A Delsarte–Yudin test of the axes through the tensor product of simplices with 4 and 8 vertices as a ground state of exp(−2r)/r on ℝP²⁰

N = 32 undirected axes in ℝ²¹ act as classical particles. Two at an angle θ have the distance r = sin θ. The energy E sums exp(−2r)/r over all 496 pairs, and E₀ is its minimum. The candidate is the axes through the tensor products of unit vectors to the vertices of regular simplices of 4 and 8 points.

Bounds are rounded outwards (lower ones down, upper ones up). Unlike other decimals, differences from a bound (also as percentages) use its printed value.

Inner products multiply. Changing a factor contributes −1/3 and −1/7 respectively, in 3 and 7 ways. For axes these inner products are squared.

Write exp(−2r)/r as f(t), with t = cos²θ. The zonal polynomials of ℝP²⁰ are P₁ = (21t − 1)/20, P₂ = (575t² − 138t + 3)/440, P₃ = (1305t³ − 675t² + 75t − 1)/704, P₄ = (267003t⁴ − 226548t³ + 54810t² − 3780t + 35)/91520, P₅ = (365893t⁵ − 445005t⁴ + 178002t³ − 26970t² + 1305t − 9)/73216, … Decimals are calculated from unrounded values, and then rounded.
t | partners n | f | P₁ | P₂ | P₃ | P₄ | P₅
1/441 | 21 | 0.1357967 | −1/21 | 1189/194481 | −0.0011838 | 0.00029182 | −8.4373×10⁻⁵
1/49 | 7 | 0.1395717 | −1/35 | 127/132055 | 479/1294139 | −0.00023158 | 0.00010704
1/9 | 3 | 0.1609395 | 1/15 | −53/4455 | 1/891 | 41/173745 | −1663/8444007
So E/N = ½ Σ n f = 2.155776. The candidate's structure factors S_k = 1 + Σ n P_k are S₁ = 0, S₂ = 16000/14553, S₃ = 0.98110, S₄ = 1.0052, S₅ = 0.99839, so it's a 1-design. Any configuration's S_k are sums of squares, and for h = Σ c_k P_k,
2E/N = 32c₀ − h(1) + Σ n (f − h) + Σ_(k≥1) c_k S_k.
A bound needs h ≤ f and c₁, c₂, … ≥ 0.

Interpolating f at its own 1/441, 1/441, 1/49, 1/49, 1/9, 1/9 gives Newton coefficients 0.1357967, 0.2040037, 0.2254465, 0.226842, 0.2433029, 0.2590553, and h = 0.1467291 + 0.2634625 P₁ + 0.3115743 P₂ + 0.2862507 P₃ + 0.177498 P₄ + 0.05183754 P₅. It proves E₀/N ≥ 1.7289, and misses the candidate by (c₂S₂ + c₃S₃ + c₄S₄ + c₅S₅)/2 ≈ 0.427.

With S₁ = 0 the 31 partners have the mean t = 11/651, so Jensen's inequality suggests a tangent nearby. At t = 1/50, f = 0.1394851 and f′ = 0.2120671, so the tangent is h = 0.1453422 + 0.2019686 P₁. The slack f − h = (t − 1/50)² f⁽²⁾(ξ)/2 is nonnegative, like every derivative of f. Hence E₀/N ≥ (32c₀ − h(1))/2 ≈ (32 × 0.1453422 − 0.3473108)/2, and
2.15181 ≤ E₀/N ≤ 2.15578.

These bounds differ by 0.00397, which is 3.3% of the 0.119 saved over random positions. Of the slack, 19.1% comes from t = 1/441, under 0.1% from t = 1/49 and 80.9% from t = 1/9. The candidate is not a ground state: numerical descent reaches a verified E/N ≤ 2.15198, which is below the candidate's E/N by 0.00380, or 96% of the gap. So 2.15181 ≤ E₀/N ≤ 2.15198.